Ternary alloy on the square lattice: how to share the energy among clusters

The infinite square lattice consists of the integer points (x, y), with metric R² = x² + y². Each site holds an atom X, Y or Z. An X or Y has the energy −μ, and a pair of them has V, labelled by its symmetry class and species. Z has no energy.

class | R² | example | pairs per site
1 | 1 | (0,0) to (1,0) | 2
2 | 2 | (0,0) to (1,1) | 2

Bound the ground-state energy per site, E₀, for (V₁_XX, V₁_YY, V₁_XY, V₂_XX, V₂_YY, V₂_XY, μ_X, μ_Y) = (5, 4, 2, 3, 3, 1, 10, 5), (10, 10, −1, 4, 4, 1, 8, 16) and (3, 2, −1, 1, 1, −1, 2, 2).

With θ and P the fractions of sites and of ordered pairs that hold those species, the energy per site is E = 2V₁_XX P₁_XX + 2V₁_YY P₁_YY + 4V₁_XY P₁_XY + 2V₂_XX P₂_XX + 2V₂_YY P₂_YY + 4V₂_XY P₂_XY − μ_X θ_X − μ_Y θ_Y. If a cluster's energy ε averages to E over its symmetry images, then E₀ ≥ min ε. Equal shares divide each coefficient by the number of such terms in the cluster. Optimized shares, from a linear program, move weight between terms that are congruent under the lattice's symmetries. Consistent marginals also allow differences of congruent products that are not in H, which average to zero too. Every bound is checked exactly on all states. The clusters need not be nested, and a site's letter also stands for its value.

sites | cluster | terms in θ_X, θ_Y, P₁_XX, P₁_YY, P₁_XY, P₂_XX, P₂_YY, P₂_XY | states up to symmetry
4 | a (0,0), b (1,0), c (0,1), d (1,1) | 4, 4, 4, 4, 8, 2, 2, 4 | 21
5 | a (0,−1), b (−1,0), c (0,0), d (1,0), e (0,1) | 5, 5, 4, 4, 8, 4, 4, 8 | 63
6 | a (0,0), b (1,0), c (2,0), d (0,1), e (1,1), f (2,1) | 6, 6, 7, 7, 14, 4, 4, 8 | 216
7 | a (0,0), b (1,0), c (0,1), d (1,1), e (2,1), f (1,2), g (2,2) | 7, 7, 8, 8, 16, 6, 6, 12 | 648

The 4-site cluster can be checked by hand. The table below lists its states up to symmetry, with their sums of the terms in θ_X, θ_Y, P₁_XX, P₁_YY, P₁_XY, P₂_XX, P₂_YY, P₂_XY, and their energies.
For (5, 4, 2, 3, 3, 1, 10, 5), equal shares for (θ_X, θ_Y, P₁_XX, P₁_YY, P₁_XY, P₂_XX, P₂_YY, P₂_XY) are (−5/2, −5/4, 5/2, 2, 1, 3, 3, 1), which gives ε₁ ≥ −11/4.
For (10, 10, −1, 4, 4, 1, 8, 16), equal shares are (−2, −4, 5, 5, −1/2, 4, 4, 1), which gives ε₂ ≥ −7.
For (3, 2, −1, 1, 1, −1, 2, 2), equal shares are (−1/2, −1/2, 3/2, 1, −1/2, 1, 1, −1), which gives ε₃ ≥ −5/2.

abcd | sums of its terms | 4ε₁ | 2ε₂ | 2ε₃
ZZZZ | 0, 0, 0, 0, 0, 0, 0, 0 | 0 | 0 | 0
ZZZX | 1, 0, 0, 0, 0, 0, 0, 0 | −10 | −4 | −1
ZZZY | 0, 1, 0, 0, 0, 0, 0, 0 | −5 | −8 | −1
ZZXX | 2, 0, 1, 0, 0, 0, 0, 0 | −10 | 2 | 1
ZZXY | 1, 1, 0, 0, 1, 0, 0, 0 | −11 | −13 | −3
ZZYY | 0, 2, 0, 1, 0, 0, 0, 0 | −2 | −6 | 0
ZXXZ | 2, 0, 0, 0, 0, 1, 0, 0 | −8 | 0 | 0
ZXXX | 3, 0, 2, 0, 0, 1, 0, 0 | 2 | 16 | 5
ZXXY | 2, 1, 0, 0, 2, 1, 0, 0 | −5 | −10 | −3
ZXYZ | 1, 1, 0, 0, 0, 0, 0, 1 | −11 | −10 | −4
ZXYX | 2, 1, 1, 0, 1, 0, 0, 1 | −7 | −5 | −3
ZXYY | 1, 2, 0, 1, 1, 0, 0, 1 | −4 | −9 | −4
ZYYZ | 0, 2, 0, 0, 0, 0, 1, 0 | 2 | −8 | 0
ZYYX | 1, 2, 0, 0, 2, 0, 1, 0 | 0 | −14 | −3
ZYYY | 0, 3, 0, 2, 0, 0, 1, 0 | 13 | 4 | 3
XXXX | 4, 0, 4, 0, 0, 2, 0, 0 | 24 | 40 | 12
XXXY | 3, 1, 2, 0, 2, 1, 0, 1 | 9 | 8 | 0
XXYY | 2, 2, 1, 1, 2, 0, 0, 2 | 4 | −2 | −5
XYYX | 2, 2, 0, 0, 4, 1, 1, 0 | 10 | −12 | −4
XYYY | 1, 3, 0, 2, 2, 0, 1, 1 | 15 | 0 | −2
YYYY | 0, 4, 0, 4, 0, 0, 2, 0 | 36 | 24 | 8

For (5, 4, 2, 3, 3, 1, 10, 5), take species Y at (0,0); species X at (1,1); otherwise species Z, with periods (2,0), (0,2) (4-site 2×2 cell). Its moments (θ_X, θ_Y, P₁_XX, P₁_YY, P₁_XY, P₂_XX, P₂_YY, P₂_XY) are (1/4, 1/4, 0, 0, 0, 0, 0, 1/4), so E₀ ≤ −11/4. The table gives a lowest state of each cluster under equal shares, and its lower bounds. Gaps, in brackets, are relative to the ordering energy (a uniformly random configuration’s energy minus this one’s), −1/3 + 11/4 = 29/12. Consistent marginals gain nothing over optimized shares on these clusters. An entry “same” repeats the bound to its left.

sites | lowest state | equal | optimized
4 | ZZXY | −11/4 | same
5 | ZXZXZ | −4 (52%) | −10/3 (24%)
6 | XZXYZY | −27/7 (46%) | −11/4
7 | ZXXZZZX | −23/7 (22%) | −11/4

So E₀ = −11/4. On 5 sites equal shares pick ZXZXZ, which, averaged over the cluster's symmetries, gives ⟨cˣ⟩ = 0 but ⟨aˣ⟩ = 1/2 (aˣ is 1 if a holds X, and otherwise 0), although these are congruent.

For (10, 10, −1, 4, 4, 1, 8, 16), take species X at (0,0); species Z at (1,1); otherwise species Y, with periods (2,0), (0,2) (4-site 2×2 cell). Its moments are (1/4, 1/2, 0, 0, 1/4, 0, 1/2, 0), so E₀ ≤ −7. Gaps, in brackets, are relative to the ordering energy, −16/9 + 7 = 47/9. Consistent marginals gain nothing over optimized shares on these clusters.

sites | lowest state | equal | optimized
4 | ZYYX | −7 | same
5 | ZYXYZ | −9 (38%) | −8 (19%)
6 | XZXYZY | −60/7 (30%) | −7
7 | XYYZZXY | −691/84 (23%) | −7

So E₀ = −7.

For (3, 2, −1, 1, 1, −1, 2, 2), take species Y where y ≡ 0 mod 2; otherwise species X (2-site cell). Its moments are (1/2, 1/2, 1/4, 1/4, 1/4, 0, 0, 1/2), so E₀ ≤ −5/2. Gaps, in brackets, are relative to the ordering energy, −2/3 + 5/2 = 11/6. Consistent marginals gain nothing over optimized shares on these clusters.

sites | lowest state | equal | optimized
4 | XXYY | −5/2 | same
5 | XYZYX | −18/5 (60%) | −8/3 (9.1%)
6 | YXYYXY | −22/7 (35%) | −5/2
7 | XYYZXXY | −19/7 (12%) | −5/2

So E₀ = −5/2. On 5 sites equal shares pick XYZYX, which gives ⟨cʸ⟩ = 0 but ⟨aʸ⟩ = 1/2.

The linear programs for the two largest clusters took 0.1 s on 6 sites and 0.2 s on 7 sites.